A moment bootstrap for the Hubbard model on the two-leg ladder at n = 1/3

Spin-½ electrons move on an infinite one-dimensional lattice with sites A and B in each cell. Each cell's bonds, with the far end's cell offset in brackets, are of two types:
  α (legs): A–A(1), B–B(1), with t = 1
  β (rungs): A–B, with t = 0.7
Each site has three bonds.

  H = −Σ_bonds t T_ij + Σ_sites U d_i,

with T_ij = Σ_σ (c†_iσ c_jσ + h.c.), n_i = n_i↑ + n_i↓ and d_i = n_i↑ n_i↓. Here U = 3. There are n = 1/3 electrons per site, or 2/3 per cell, and e is the ground-state energy per site. Which families of operators raise the lower bound on e most?

Bounds on e are rounded outwards (lower ones down, upper ones up), and a tiny safety margin can shift even round values. Gaps and percentages come from the rounded bounds.

For any operators O_a, the matrix ⟨O_a† O_b⟩ is positive semidefinite. The expectation values (moments) of a ground state averaged over the symmetries of H obey this. So the least energy of all symmetric moments that do, and that have the given density, is a lower bound, which a sum of squares certifies. Sites are named by position, so B1 is site B of cell 1. The equation of motion
  [c↑(A1), H] = −[c↑(A0) + c↑(A2)] + 3 n↓(A1) c↑(A1) − 0.7 c↑(B1)
suggests which O to try.

Positive density matrices on single bonds, kept throughout, give e ≥ −0.90001. At that optimum the amplitudes g = ⟨c†_i↑ c_j↑⟩ around a site have Σg² = 3 × 0.1667² ≈ 0.083, within Pauli's limit ⟨n↑⟩(1 − ⟨n↑⟩) = 0.167 × 0.833 ≈ 0.139. Operators are taken from windows: those of radius 0 to 3, counted in bonds, around the site A0 hold 1, 4, 8 and 12 sites. Taking as O every c_i and c†_i in the largest window gives −0.81069. That optimum has Σg² = 2 × 0.144² + 0.167² ≈ 0.069. The site is empty, spin up, spin down or doubly occupied with probabilities 0.667, 0.1665, 0.1665 and 0, for which Cauchy–Schwarz allows 0.1665(√0.667 + √0)² ≈ 0.111. Adding b_iσ = (2n_i,−σ − 1)c_iσ gives −0.77212. With windows of radius 0, 1, 2 and 3 this bound is −0.90001, −0.90001, −0.79205 and −0.77212.

Upper bounds come from trial states. Uncorrelated sites, filled at random so as to minimize just the on-site terms, have energy 0. A Hartree–Fock state with no appreciable local spins and about equal densities on all sites gives e ≤ −0.70132. Matrix-product states of bond dimension 16, 40 and 100 give e ≤ −0.72459, −0.72919 and −0.73015. A gap is the distance from a lower bound to −0.73015, relative to the energy 0.73015 gained over the uncorrelated sites.

Each round now tries every remaining family and keeps the best. One-site operators fill the window of radius 3, and the others that of radius 2, which has 9 bonds. Here a pair i, j is a bond; a triple i, j, k is any three connected sites; l is two bonds from i; ñ_i = n_i − 1; S is the spin. Adjoints and all spin components are included. The 4-site ρ is the density matrix of the sites A0 B0 A1 B1. A ground state also has ⟨[H, O]⟩ = 0, which is tried for number-conserving O of low degree whose equation needs no new moments. Trials above a size limit were skipped. Each entry is the rise of the rounded lower bound, in percent of the distance 0.04197 from −0.77212 to the upper bound, and 0 stands for anything under 0.05.
family | new moments at first | round 1 | round 2 | round 3 | round 4 | round 5
{n_i, n_i², S_i, c†_i c_j} | 116 | 0.3 | 0.1 | 0.9 | 0 | 0
{c_i c_i, c_i c_j} | 44 | 0 | 0 | 0.1 | 0 | 0
ñ_i c_j | 81 | 16.0 | 2.8 | 2.5 | kept | kept
S_i c_j | 106 | 26.6 | kept | kept | kept | kept
c†_i c_j c_j | 81 | 5.1 | 2.4 | 1.1 | not tried | not tried
{c†_i b_j, b†_i b_j} | 236 | 1.8 | 0 | 0 | not tried | not tried
S_i b_j | 106 | 17.4 | 1.5 | not tried | not tried | not tried
c†_i c_j c_k | 838 | 22.8 | 6.2 | kept | kept | kept
c_i c_j c_k | 167 | 0 | 0 | 2.0 | 0.1 | kept
c†_i c_l | 60 | 0 | 0 | 0 | 0 | 0
c_i c_l | 34 | 0 | 0 | 1.1 | 0 | 0
S_i S_l | 40 | 0 | 0 | 0 | 0 | 0
4-site ρ | 275 | 4.9 | 1.1 | 1.6 | not tried | not tried
⟨[H, O]⟩ = 0 | 0 | no equations | no equations | 0.3 | 0.1 | 0.1
Once c†_i c_j c_k is in, the gain from c_i c_j c_k grows from 0% to 2.0%. Once c†_i c_j c_k is in, the gain from c_i c_l grows from 0% to 1.1%. Most of what c†_i c_j c_k offered in round 1 is also supplied by S_i c_j. Most of what S_i b_j offered in round 1 is also supplied by S_i c_j.

In the ladder each row adds to those above it. The last columns are some uncertified means at one optimum. Sums and limits use their unrounded values.
added | moments | largest matrix | seconds for this solve alone | lower bound | gap | d_i | T_ij on α | T_ij on β | S_i·S_j on α | S_i·S_j on β | Σg² | its Cauchy–Schwarz limit
bonds only | 18 | 4 | <0.1 | −0.90001 | 23% | 0.000 | 0.667 | 0.667 | 0.000 | 0.000 | 0.083 | 0.111
c_i | 28 | 12 | <0.1 | −0.81069 | 11% | 0.000 | 0.577 | 0.667 | −0.007 | 0.000 | 0.069 | 0.111
b_i | 48 | 24 | <0.1 | −0.77212 | 5.7% | 0.005 | 0.573 | 0.611 | −0.035 | −0.053 | 0.064 | 0.128
S_i c_j | 154 | 42 | 0.2 | −0.76094 | 4.2% | 0.009 | 0.570 | 0.626 | −0.023 | −0.047 | 0.065 | 0.133
c†_i c_j c_k | 1222 | 126 | 8 | −0.75835 | 3.9% | 0.010 | 0.568 | 0.632 | −0.026 | −0.047 | 0.065 | 0.134
ñ_i c_j | 1454 | 144 | 11 | −0.75731 | 3.7% | 0.011 | 0.568 | 0.634 | −0.027 | −0.047 | 0.065 | 0.134
c_i c_j c_k | 1482 | 144 | 10 | −0.75727 | 3.7% | 0.011 | 0.568 | 0.634 | −0.027 | −0.047 | 0.065 | 0.134
⟨[H, O]⟩ = 0 | 1482 | 144 | 9 | −0.75723 | 3.7% | 0.011 | 0.568 | 0.636 | −0.027 | −0.047 | 0.066 | 0.134

From the bound −0.75723 after round 5, leaving out c_i costs 0.01086; b_i costs 0.00872; c†_i c_j c_k costs 0.00250; S_i c_j costs 0.00059; ñ_i c_j costs 0.00023; ⟨[H, O]⟩ = 0 costs 0.00004; c_i c_j c_k costs next to nothing.

The gap 0.02708 of the best bound splits among the terms of H by the difference of their uncertified means:
term | coefficient per site | mean in the bound | in the best trial state | part of the gap
d_i | 3 | 0.0111 | 0.0114 | 0.001
T_ij on α bonds | −1 | 0.568 | 0.541 | 0.027
T_ij on β bonds | −0.35 | 0.636 | 0.638 | −0.001

Result: −0.75723 ≤ e ≤ −0.73015, a gap of 3.7%. The best mean-field energy found, −0.70132, is too high by 0.02883 to 0.05591.